13 pairs in 20 uncorrelated levels, with a separable coupling

A grain has 20 twofold levels at ε₁, …, ε₂₀ = 0, 0.4, 1.9, 2.6, 4.7, 5, 6.4, 6.6, 9.4, 9.7, 9.8, 11, 13.4, 14.3, 14.3, 15.7, 16.5, 17.7, 19, 19. With b_i† creating a pair in level i and n_i = b_i†b_i = 0 or 1, H = Σ 2ε_i n_i − Σ G_ij b_i†b_j, where G_ij = 3.2·ij/400. Bound the lowest energy E of 26 electrons that are all paired (77,520 states).

Bounds are rounded outwards (lower ones down, upper ones up). Gaps come from the printed numbers.

The best single filling of 13 levels gives E ≤ 161.8 − 6.552 = 155.248. Second-order perturbation theory lowers that by 1.56²/1.352 + 1.456²/1.584 + 1.664²/3.904 + 1.768²/5.24 + … (91 terms) ≈ 12.249, to 142.999, which the bounds below show to be over E. ⟨H⟩ is linear in the positive matrix P_ij = ⟨b_i†b_j⟩ of trace 13, and a single pair's energies are ≥ −0.09, 0.51, 2.34, 4.25, 6.09, …, so E ≥ 13·(−0.09) = −1.17. Yang's cap of 13·8/20 = 26/5 on P's eigenvalues gives E ≥ (26/5)·(−0.09) + (26/5)·0.51 + (13/5)·2.34 ≥ 8.26.

Projected BCS gives E ≤ 115.354 and diagonalization gives E ≤ 115.345, a gain of 39.903 on the single filling, and gaps are shares of that. Minimizing ⟨H⟩ under more and more conditions that every state obeys (⪰ 0 marks a Gram matrix) gives lower bounds:
(1) P ⪰ 0, ⟨n_i⟩ ≤ 1 and Σ⟨n_i⟩ = 13 (210 moments, 5 s): E ≥ 19.489, gap 240%. This optimum has |P(1,2)| = 1.00, above √((1 − ⟨n₁⟩)(1 − ⟨n₂⟩)) = √((1 − 1.00)(1 − 1.00)), which (2) forbids.
(2) Holes, ⟨b_i b_j†⟩ ⪰ 0 (210 moments, 90 ms): E ≥ 62.050, gap 134%.
(3) Positive density matrices for all 190 sets of two levels (400 moments, 0.5 s): E ≥ 62.050, no gain to these digits.
(4) ⟨n_i n_j⟩ ⪰ 0 and Σ_j ⟨n_i n_j⟩ = 13⟨n_i⟩ (400 moments, 0.5 s): E ≥ 115.168, gap 0.44%. This optimum violates (5), with the eigenvalue −0.096 at k = 13.
(5) The 40 matrices ⟨m b_i†b_j + (1 − m) b_j b_i†⟩ ⪰ 0, with m = n_k or 1 − n_k and i, j ≠ k (400 moments, 1 s): E ≥ 115.173, gap 0.43%.
At (5), dropping (2) gives 115.168, (3) gives 68.287 and (4) gives 97.344.

Some of the moments at some of these optima (uncertified), beside the trial states':
optimum | (1) | (2) | (4) | projected BCS | diagonalization
⟨n₁⟩ | 1.00 | 1.00 | 1.00 | 1.00 | 1.00
⟨n₁₀⟩ | 0.52 | 0.50 | 0.67 | 0.66 | 0.66
⟨n₁₁⟩ | 0.62 | 0.50 | 0.66 | 0.65 | 0.65
⟨n₁₂⟩ | 0.56 | 0.50 | 0.59 | 0.57 | 0.57
⟨n₁₃⟩ | 0.43 | 0.50 | 0.42 | 0.44 | 0.44
⟨n₁₄⟩ | 0.43 | 0.50 | 0.39 | 0.40 | 0.40
⟨n₁₅⟩ | 0.49 | 0.50 | 0.42 | 0.41 | 0.41
⟨n₁₆⟩ | 0.46 | 0.50 | 0.36 | 0.37 | 0.36
⟨n₁₇⟩ | 0.46 | 0.50 | 0.34 | 0.35 | 0.35
⟨n₂₀⟩ | 0.47 | 0.50 | 0.31 | 0.30 | 0.30
P(13,1) | 0.65 | 0.03 | 0.02 | 0.02 | 0.02
P(13,12) | 0.49 | 0.50 | 0.30 | 0.27 | 0.27
P(13,14) | 0.43 | 0.50 | 0.38 | 0.26 | 0.26
P(13,15) | 0.46 | 0.50 | 0.24 | 0.27 | 0.27
P(13,20) | 0.45 | 0.50 | 0.19 | 0.25 | 0.25
P's top eigenvalue | 13.00 | 7.07 | 3.70 | 3.71 | 3.71

So E is 115.173 to 115.345, with the lower bound from step (5), whose own certificate isn't printed. Other sectors are bounded by separate runs of step (5) and of the trial states. With levels 13 and 14 blocked by single electrons (energy 13.4 + 14.3) and twelve pairs in the rest, the total is 135.028 to 135.268. Breaking that pair changes the energy by 19.683 to 20.095, against 0.9 without interaction. With levels 12 and 14 blocked by single electrons (energy 11 + 14.3) and twelve pairs in the rest, the total is 134.308 to 134.510. Breaking that pair changes the energy by 18.963 to 19.337, against 3.3 without interaction.